The monomer–dimer gas on the square-centred square–octagon lattice

The infinite square-centred square–octagon lattice has sites A to E in each cell (r₁,r₂). The bonds are A–B, A–C, A–D, A–E(0,−1), B–C, B–D(−1,0), B–E, C–D, C–E, D–E and their translates, where a bare letter means cell 0. Dimers cover bonds, no two sharing a site, with activity z = 1. Bound the pressure p = lim (ln Z)/N per site.

Bounds are rounded outwards (lower ones down, upper ones up). Gaps and percentages come from the printed numbers.

By Heilmann–Lieb the matching polynomial's roots are real, with squares x ≤ 4(4 − 1) = 12. So p is the mean of g(x) = ½ ln(1 + x), whose derivatives alternate in sign. By Godsil, ⟨xᵏ⟩ counts closed walks of length 2k on the tree of self-avoiding paths.

From A, B, D or E, the paths of 1, 2, … steps number 4, 12, 32, 76, 182, and the closed walks of 2, 4, … steps 4, 4² + 4×3 = 28, 4³ + 2×4×12 + 4×3² + 32 = 228, then 1984 and 17908.
From C, the paths of 1, 2, … steps number 4, 12, 28, 76, 196, and the closed walks of 2, 4, … steps 4, 4² + 4×3 = 28, 4³ + 2×4×12 + 4×3² + 28 = 224, then 1908 and 16888.
With four rings of 3 bonds per cell, the mean first departs from that on the tree of all non-reversing paths at k = 3: 232 − 6×4/5 = 1136/5.

For k = 0, 1, …, the moments mₖ = ⟨xᵏ⟩ begin 1, 4, 28, 1136/5, 9844/5, 17704, 163120, 7648136/5. The means of (12 − x)xᵏ begin 8, 20, 544/5, 3788/5, 29608/5, 49328.

A Gauss, Radau or Lobatto rule replaces the spectrum by a few weighted nodes with the same moments up to order K, fixing none, one or both ends of x's range as nodes. The others are the roots of a polynomial that is orthogonal under the weight which vanishes at those ends. The rule integrates a Hermite interpolant of g, whose remainder has one sign, so rules with a node at 0 give lower bounds and the others upper bounds.
K = 1: Lobatto gives (2/3) g(0) + (1/3) g(12), so p ≥ 0.427.
   Gauss gives g(4), so p ≤ 0.805.
K = 2: Radau gives (3/7) g(0) + (4/7) g(7), so p ≥ 0.594.
   Radau gives (16/19) g(5/2) + (3/19) g(12) ≈ 0.5275 + 0.2025, so p ≤ 0.730.
K = 3: Lobatto gives (49/136) g(0) + 0.5604 g(136/25) + (13/164) g(12) ≈ 0 + 0.5219 + 0.1017, so p ≥ 0.623.
   Gauss, from the roots of 5x² − 48x + 52, gives 0.6125 g((24 − 2√79)/5) + 0.3875 g((24 + 2√79)/5) ≈ 0.248 + 0.433, so p ≤ 0.681.
K = 4: Radau, from the roots of 195x² − 2365x + 5479, gives 0.26994 g(0) + 0.43754 g(3.119) + 0.29252 g(9.010) ≈ 0 + 0.3097 + 0.3369, so p ≥ 0.646.
   Radau, from the roots of 735x² − 6070x + 5179, gives 0.5493 g(0.9663) + 0.4120 g(7.292) + 0.03874 g(12) ≈ 0.186 + 0.436 + 0.050, so p ≤ 0.672.
K = 5: Lobatto, from the roots of 5179x² − 56258x + 109863, gives 0.2406 g(0) + 0.4134 g(2.553) + 0.3271 g(8.310) + 0.01888 g(12) ≈ 0 + 0.262 + 0.365 + 0.024, so p ≥ 0.651.
   Gauss, from the roots of 7395x³ − 109350x² + 396535x − 204484, gives 0.4435 g(0.6159) + 0.3251 g(4.781) + 0.2314 g(9.390) ≈ 0.1064 + 0.2852 + 0.2708, so p ≤ 0.663.
K = 6: Radau, from the roots of 51121x³ − 906869x² + 4571866x − 5654659, gives 0.2025 g(0) + 0.3611 g(1.837) + 0.25668 g(6.2186) + 0.17972 g(9.6844) ≈ 0 + 0.18827 + 0.25368 + 0.21286, so p ≥ 0.6548.
   Radau, from the roots of 396524x³ − 5294473x² + 16563878x − 6955685, gives 0.40046 g(0.49550) + 0.31699 g(3.9949) + 0.272555 g(8.86178) + 0.009990 g(12) ≈ 0.08058 + 0.25493 + 0.31189 + 0.01281, so p ≤ 0.6603.

Gaps are relative to the last row's midpoint, p ≈ 0.657, and some odd K are skipped.
K | p ≥ | p ≤ | gap/p
6 | 0.6548 | 0.6603 | 0.84%
7 | 0.6556 | 0.6582 | 0.40%
8 | 0.6564 | 0.6578 | 0.21%
10 | 0.65690 | 0.65721 | 0.047%
12 | 0.656999 | 0.657075 | 0.012%
14 | 0.657026 | 0.657046 | 0.0030%
16 | 0.6570326 | 0.6570378 | 0.00079%
These rules and 16 exact moments took 0.7 s. The Mayer series begins 2 − 7 + 568/15 − 2461/10 ≈ −213.2, with growing terms. Over a range of z, K = 8 gives:
z | p ≥ | p ≤
1/4 | 0.299167 | 0.299175
1/2 | 0.45795 | 0.45810
1 | 0.6564 | 0.6578
2 | 0.8879 | 0.8940
4 | 1.143 | 1.163
10 | 1.502 | 1.558

The covered share of the sites is ρ = ⟨zx/(1 + zx)⟩. Its derivatives in x alternate too, and the rules without the top node are Padé approximants. These are the first few.
ρ ≤ 4z/(1 + 4z) = 0.8000
ρ ≥ 4z/(1 + 7z) = 0.5000
ρ ≤ (20z + 52z²)/(5 + 48z + 52z²) ≤ 0.6858
ρ ≥ (780z + 4000z²)/(195 + 2365z + 5479z²) ≥ 0.5946
ρ ≤ (29580z + 230340z² + 204484z³)/(7395 + 109350z + 396535z² + 204484z³) ≤ 0.6471
K = 16 gives 0.627338 ≤ ρ ≤ 0.627390. The Bethe approximation, which ignores rings, gives p ≈ 0.6614, and that lies 0.66% of p above the upper bound. As z → ∞, the upper rule for ½⟨ln x⟩ puts the entropy of close-packed dimers at most 0.2940 per site, where the Brègman–Kahn–Lovász bound ln(4!)/8 is 0.3973.